Ising model on the stretched triangular lattice, with J₁, J₂, J₃, J₅ and J₆

The infinite stretched triangular lattice consists of the integer points (x, y) with x + y even, with metric R² = x² + 5y². Each site has a spin σ = ±1, and H = Σ J σᵢσⱼ, counting each pair once, with couplings labelled by symmetry class.

class | R² | example | pairs per site
1 | 4 | (0,0) to (2,0) | 1
2 | 6 | (0,0) to (1,1) | 2
3 | 14 | (0,0) to (3,1) | 2
5 | 20 | (0,0) to (0,2) | 1
6 | 24 | (0,0) to (2,2) | 2

Bound the ground-state energy per site, E₀, for (J₁, J₂, J₃, J₅, J₆) = (4, −3, 1, 1, 1), (10, 7, −2, 1, 1), (5, −2, 3, −2, 1), (−3, −1, −2, 1, 2) and (4, −2, 1, −1, 1).

With spatial averages C = ⟨σᵢσⱼ⟩, the energy per site is E = J₁C₁ + 2J₂C₂ + 2J₃C₃ + J₅C₅ + 2J₆C₆. An inequality that holds in every state of a small cluster can be averaged over all the cluster's symmetry images. That makes it a linear constraint on these moments in any configuration, periodic or not. Below, a, b, c, … are the values on a cluster's sites, in order, and brackets give the classes of their pairs. Each step adds a constraint that the last optimum violates, and minimizes E again. The steps were picked from a wider search, with the final certificate known.

For (4, −3, 1, 1, 1), E = 4C₁ − 6C₂ + 2C₃ + C₅ + 2C₆. Term by term, E ≥ −15 at the moments (C₁, C₂, C₃, C₅, C₆) = (−1, 1, −1, −1, −1).
On the triangle a (0,0), b (2,0), c (1,1) [ab in class 1; ac, bc in 2], ⟨(a+b−c)²⟩ = 3 + 2C₁ − 4C₂ ≥ 1, as the sum is odd, so L₁ = 1 + C₁ − 2C₂ ≥ 0. It was −2 at the last optimum; now linear programming gives E ≥ −9 at (−1, 0, −1, −1, −1).
On the triangle a (0,0), b (3,1), c (0,2) [ab, bc in 3; ac in 5], (a+b+c)² ≥ 1 gives L₂ = 1 + 2C₃ + C₅ ≥ 0. It was −2; now E ≥ −7 at (−1, 0, −1, 1, −1).
On (1,−1), (0,0), (3,1) [ab in 2; bc in 3; ac in 6], (a+b+c)² ≥ 1 gives L₃ = 1 + C₂ + C₃ + C₆ ≥ 0. It was −1, but (−1, 0, 0, −1, −1) still reaches −7.
On (0,0), (2,0), (0,2) [ab in 1; ac in 5; bc in 6], (a+b+c)² ≥ 1 gives L₄ = 1 + C₁ + C₅ + C₆ ≥ 0. It was −2; now E ≥ −6 at (0, 1/2, −1/2, 0, −1).
On (0,0), (1,1), (2,2) [ab, bc in 2; ac in 6], (a−b+c)² ≥ 1 gives L₅ = 1 − 2C₂ + C₆ ≥ 0. It was −1; now E ≥ −29/5 at (−3/5, 1/5, −3/5, 1/5, −3/5).
On a (0,0), b (2,0), c (−1,1), d (0,2), e (2,2) [ab, de in 1; ac, cd in 2; bc, ce in 3; ad, be in 5; ae, bd in 6], ⟨(a+b+c+d+e)²⟩ = 5 + 4C₁ + 4C₂ + 4C₃ + 4C₅ + 4C₆ ≥ 1, so L₆ = 1 + C₁ + C₂ + C₃ + C₅ + C₆ ≥ 0. It was −2/5; now E ≥ −11/2 at (−1/2, 1/4, −3/4, 1/2, −1/2).
The certificate is E + 11/2 = (13/4)L₁ + (1/4)L₂ + (3/4)L₃ + (1/2)L₅ + (3/4)L₆, in which no term is negative. From above, a search of periodic cells suggests σ = −1 only where 3x − y ≡ 0, 2, 4, 6 mod 16 (8-site cell). Per cell 6 of 8, 6 of 16, 14 of 16, 2 of 8 and 12 of 16 pairs are antiparallel, which matches the optimum, so E₀ = −11/2.
Relative to the ordering energy (a uniformly random configuration’s energy minus this one’s), 11/2, the gap went 173%, 64%, 27%, 27%, 9.1%, 5.5%, 0, and dropping one constraint reopens it to 64% (L₁), 3.0% (L₂), 5.5% (L₃), 9.1% (L₅) or 5.5% (L₆). For general couplings the multipliers are (3J₁ − J₂ + 3J₃ − 3J₅ − 2J₆)/4 on L₁, (3J₃ + J₅ − J₁ − J₂ − 2J₆)/4 on L₂, (J₁ + J₂ + 5J₃ − 5J₅ + 2J₆)/4 on L₃, (J₅ + 2J₆ − J₁ − J₂ − J₃)/2 on L₅ and (J₁ + J₂ − 3J₃ + 3J₅ + 2J₆)/4 on L₆. Varying J₅ alone, the proof holds for 0 ≤ J₅ ≤ 8/5. Below 0 the structure is beaten by σ = −1 only where x ≡ 0, 1 mod 4 (4-site cell), with moments (−1, 0, 0, 1, −1).

For (10, 7, −2, 1, 1), E = 10C₁ + 14C₂ − 4C₃ + C₅ + 2C₆. With L₁ to L₆, E ≥ −29 at (−1, −1, 1, 1, −1).
On the sites of L₁, (a+b+c)² ≥ 1 gives L₇ = 1 + C₁ + 2C₂ ≥ 0. It was −2; now E ≥ −15 at (−1, 0, 1, 1, −1).
On (−2,0), (0,0), (1,1) [ab in 1; bc in 2; ac in 3], (a+b−c)² ≥ 1 gives L₈ = 1 + C₁ − C₂ − C₃ ≥ 0. It was −1; now E ≥ −41/3 at (−1/3, −1/3, 1, 1/3, −1).
On the sites of L₂, (a−b+c)² ≥ 1 gives L₉ = 1 − 2C₃ + C₅ ≥ 0. It was −2/3; now E ≥ −13 at (−1/2, −1/4, 3/4, 1/2, −1).
On the sites of L₅, (a+b+c)² ≥ 1 gives L₁₀ = 1 + 2C₂ + C₆ ≥ 0. It was −1/2; now E ≥ −61/5 at (−3/5, −1/5, 3/5, 1/5, −3/5).
On the sites of L₆, ⟨(a+b−c+d+e)²⟩ = 5 + 4C₁ − 4C₂ − 4C₃ + 4C₅ + 4C₆ ≥ 1, so L₁₁ = 1 + C₁ − C₂ − C₃ + C₅ + C₆ ≥ 0. It was −2/5; now E ≥ −12 at (−1/2, −1/4, 3/4, 1/2, −1/2).
The certificate is E + 12 = 7L₇ + (5/2)L₈ + (1/2)L₉ + (3/2)L₁₀ + (1/2)L₁₁. Take σ = −1 only where x + 3y ≡ 0, 2, 6, 12 mod 16 (8-site cell). Per cell 6 of 8, 10 of 16, 2 of 16, 2 of 8 and 12 of 16 pairs are antiparallel, which matches the optimum, so E₀ = −12.
Relative to the ordering energy, 12, the gap went 142%, 25%, 14%, 8.3%, 1.7%, 0, and dropping one constraint reopens it to 108% (L₇), 8.3% (L₈), 2.8% (L₉), 8.3% (L₁₀) or 1.7% (L₁₁). As C₆ = −1/2 − (1/2)L₇ + (1/4)L₈ − (1/4)L₉ + (3/4)L₁₀ + (1/4)L₁₁, any configuration within ε of E₀ has −1/2 − (1/2)ε ≤ C₆ ≤ −1/2 + (1/2)ε.

For (5, −2, 3, −2, 1), E = 5C₁ − 4C₂ + 6C₃ − 2C₅ + 2C₆. With L₁ to L₁₁, E ≥ −13 at (−1, 0, −1, 1, 0).
On the sites of L₄, (a+b−c)² ≥ 1 gives L₁₂ = 1 + C₁ − C₅ − C₆ ≥ 0. It was −1; now E ≥ −35/3 at (−1/3, 1/3, −1, 1, −1/3).
The certificate is E + 35/3 = (11/3)L₁ + (10/3)L₃ + (4/3)L₁₂ + (8/3)(1 + C₃) + (2/3)(1 − C₅). Take σ = −1 only where x ≡ 0, 1, 2 mod 6 (6-site cell). Per cell 4 of 6, 4 of 12, 12 of 12, 0 of 6 and 8 of 12 pairs are antiparallel, which matches the optimum, so E₀ = −35/3.
Relative to the ordering energy, 35/3, the gap went 11%, 0, and dropping one constraint reopens it to 4.1% (L₁), 11% (L₃) or 11% (L₁₂). For general couplings the multipliers are (J₁ − 2J₂ + 2J₆)/3 on L₁, (2J₁ + 2J₂ + 4J₆)/3 on L₃, (2J₁ + 2J₂ − 2J₆)/3 on L₁₂, (6J₃ − 2J₁ − 2J₂ − 4J₆)/3 on (1 + C₃) and (2J₆ − 2J₁ − 2J₂ − 3J₅)/3 on (1 − C₅). Varying J₆ alone, the proof holds for 0 ≤ J₆ ≤ 3. Above 3 the structure is beaten by σ = −1 only where x ≡ 0, 1 mod 4 (4-site cell), with moments (−1, 0, 0, 1, −1).

For (−3, −1, −2, 1, 2), E = −3C₁ − 2C₂ − 4C₃ + C₅ + 4C₆. With L₁ to L₁₂, E ≥ −10 at (1, 0, 1, 1, −1).
On the sites of L₃, (a−b+c)² ≥ 1 gives L₁₃ = 1 − C₂ − C₃ + C₆ ≥ 0. It was −1; now E ≥ −8 at (1, 0, 0, −1, −1).
The certificate is E + 8 = L₉ + 2L₁₃ + 3(1 − C₁) + 2(1 + C₆). Take σ = −1 only where y ≡ 0, 1 mod 4 (4-site cell). Per cell 0 of 4, 4 of 8, 4 of 8, 4 of 4 and 8 of 8 pairs are antiparallel, which matches the optimum, so E₀ = −8.
Relative to the ordering energy, 8, the gap went 25%, 0, and dropping one constraint reopens it to 8.3% (L₉) or 25% (L₁₃). The simpler choice of σ = +1 everywhere has moments (1, 1, 1, 1, 1), so the certificate's nonzero term is 1 + C₆ = 2, and it lies 2·2 = 4 above the lower bound.

For (4, −2, 1, −1, 1), E = 4C₁ − 4C₂ + 2C₃ − C₅ + 2C₆. With L₁ to L₁₃, E ≥ −7 at (−1, 0, 0, 1, −1).
The certificate is E + 7 = 3L₁ + 2L₃ + (1 + C₁) + (1 − C₅). Take σ = −1 only where x ≡ 0, 1 mod 4 (4-site cell). Per cell 4 of 4, 4 of 8, 4 of 8, 0 of 4 and 8 of 8 pairs are antiparallel, which matches the optimum, so E₀ = −7.
Relative to the ordering energy, 7, dropping one constraint reopens the gap to 4.1% (L₁) or 5.7% (L₃). The simpler choice of σ = −1 only where x − y ≡ 0 mod 4 (2-site cell) has moments (−1, 0, 0, −1, 1), so the certificate's nonzero terms are L₃ = 2 and 1 − C₅ = 2, and it lies 2·2 + 2 = 6 above the lower bound.

The searches whose results were kept took under 0.01 s, with candidate clusters and inequalities already listed.